Stability against breakup of p p π⁻ π⁻

Four point charges move in continuous three-dimensional space, with H = Σ pᵢ²/2mᵢ + Σᵢ<ⱼ qᵢqⱼ/rᵢⱼ and ħ = 1. Particles 1 to 4 are p, p, π⁻, π⁻, with charges +1, +1, −1, −1 and masses 8.88, 8.88, 1.321, 1.321 in muon masses, so that energies are in muonic hartree. Only Coulomb forces act, and nothing decays. E is the bottom of the spectrum, at zero total momentum, with identical particles symmetric in space. Labels such as 13 name groups of particles. Is there a bound state, and by how much?

All bounds are rounded outwards (lower ones down, upper ones up), with T and the required −V rounded up. Percentages come from the printed numbers and, except the first trial function's, are rounded down.

By the HVZ theorem the continuum starts at the lowest breakup into two fragments. A trial energy proves binding only against lower bounds on those. A fragment with no attraction counts as 0, and a pair with attraction −g/r and ν = 1/mᵢ + 1/mⱼ has −g²/(2ν). Triples are bounded below by a verified local energy (Barta) or by their pairs. Upper bounds come from Gaussians or from their own breakups. Rounded outwards:
13 (p π⁻), 14, 23, 24: g = 1, ν = 1/8.88 + 1/1.321, energy [−0.57497, −0.57496]
123 (p p π⁻), 124: [−0.62927, −0.62737], at least 9.1% below its pair 13
134 (p π⁻ π⁻), 234: [−0.60629, −0.60305], at least 4.8% below its pair 13

The breakups, up to symmetry, are:
fragments | their charges | energy
13 + 24 | 0, 0 | [−1.14994, −1.14992]
123 + 4 | +1, −1 | [−0.62927, −0.62737]
134 + 2 | −1, +1 | [−0.60629, −0.60305]
12 + 34 | +2, −2 | 0
The lowest is 13 + 24.

A first trial function is exp(−Σ aᵢⱼrᵢⱼ²), with a₁₃ = a₁₄ = a₂₃ = a₂₄ = 0.16 and the rest zero. Its kinetic energy is (3/2)Σaν ≈ (3/2)(4 × 0.16 × 0.8696) ≈ 0.835. Each ⟨1/r⟩ is √(8/(πΩ)), where Ω is the pair's resistance in a network of conductances aᵢⱼ: Ω₁₂ = 6.250, Ω₁₃ = Ω₁₄ = Ω₂₃ = Ω₂₄ = 4.688, Ω₃₄ = 6.250. The potential energy is 0.6383 − 4 × 0.7370 + 0.6383 ≈ −1.671. The total, about −0.836, is 27% short of −1.14994.

Sums of such Gaussians, symmetrized and with every aᵢⱼ locally optimized as a random search adds terms, under a growing cap on their widths, give in ball arithmetic the upper bounds U. Margins are relative, and rounded down.
Gaussians | U | margin below −1.14994 | seconds
1 | −1.072 | −6.78% | 0.04
3 | −1.181 | 2.70% | 0.1
8 | −1.217 | 5.83% | 0.4
20 | −1.22445 | 6.47% | 1.4
60 | −1.22557 | 6.57% | 4.0
200 | −1.22562 | 6.58% | 19

U first passes −1.14994 with three Gaussians. The system is bound, by at least 0.0756. A separate comparison with the clamped-nuclei curve of H₂ gives E ≥ −1.3109, so the binding energy is at most 0.161.

In the last trial state (⟨1/r⟩ is rounded so as to raise the energy, and ⟨r⟩ is uncertified):
pairs | qᵢqⱼ | ⟨1/r⟩ | ⟨r⟩ | ⟨r⟩ of the pair alone
12 | +1 | 0.62055 | 1.92 | –
13, 14, 23, 24 | −1 | 0.90849 | 1.68 | 1.30
34 | +1 | 0.56218 | 2.30 | –
Its potential energy is thus V ≤ −2.4512, and its kinetic energy is found to be T ≤ 0.85599/m₁ + 0.85599/m₂ + 0.68219/m₃ + 0.68219/m₄. For other masses the same state, best dilated, gives E ≤ −V²/(4T). That proves binding if it's below each breakup whose fragments don't have opposite charges, since a 1/r tail binds any that do. For example:
change | T | E ≤ | those breakups ≥ | verdict
m₁ × 0.8 | 1.2498 | −1.2018 | −1.1320 (13 + 24) | bound
m₁ × 1.25 | 1.2064 | −1.2451 | −1.1653 (13 + 24) | bound
m₃ × 0.8 | 1.3548 | −1.1087 | −1.0472 (13 + 24) | bound
m₃ × 1.25 | 1.1224 | −1.3382 | −1.2712 (13 + 24) | bound
m₁ and m₂ × 0.8 | 1.2739 | −1.1791 | −1.1139 (13 + 24) | bound
m₁ and m₂ × 1.25 | 1.1871 | −1.2653 | −1.1806 (13 + 24) | bound
m₃ and m₄ × 0.8 | 1.4839 | −1.0122 | −0.9445 (13 + 24) | bound
m₃ and m₄ × 1.25 | 1.0191 | −1.4739 | −1.3924 (13 + 24) | bound
At the original masses it's enough that −V ≥ 2.3745 > √(4 × 1.2257 × 1.14994). The repulsions add up to at most 1.183 and can only raise thresholds, so they could all be 6.4% stronger.

Suppose that only one level of the trial state's symmetry lay below ρ = −1.14994, which isn't proved. With the state's variance of 0.0109 and ρ − U ≥ 0.0756, Temple's inequality would give E ≥ −1.2256278 − 0.0109/0.0756 ≥ −1.370, no better than −1.3109. A further calculation, which weights the residual by the inverse kinetic energy (Lehmann and Goerisch), would give −1.2256712. Without the hypothesis, this shows only that some level lies between that value and ρ.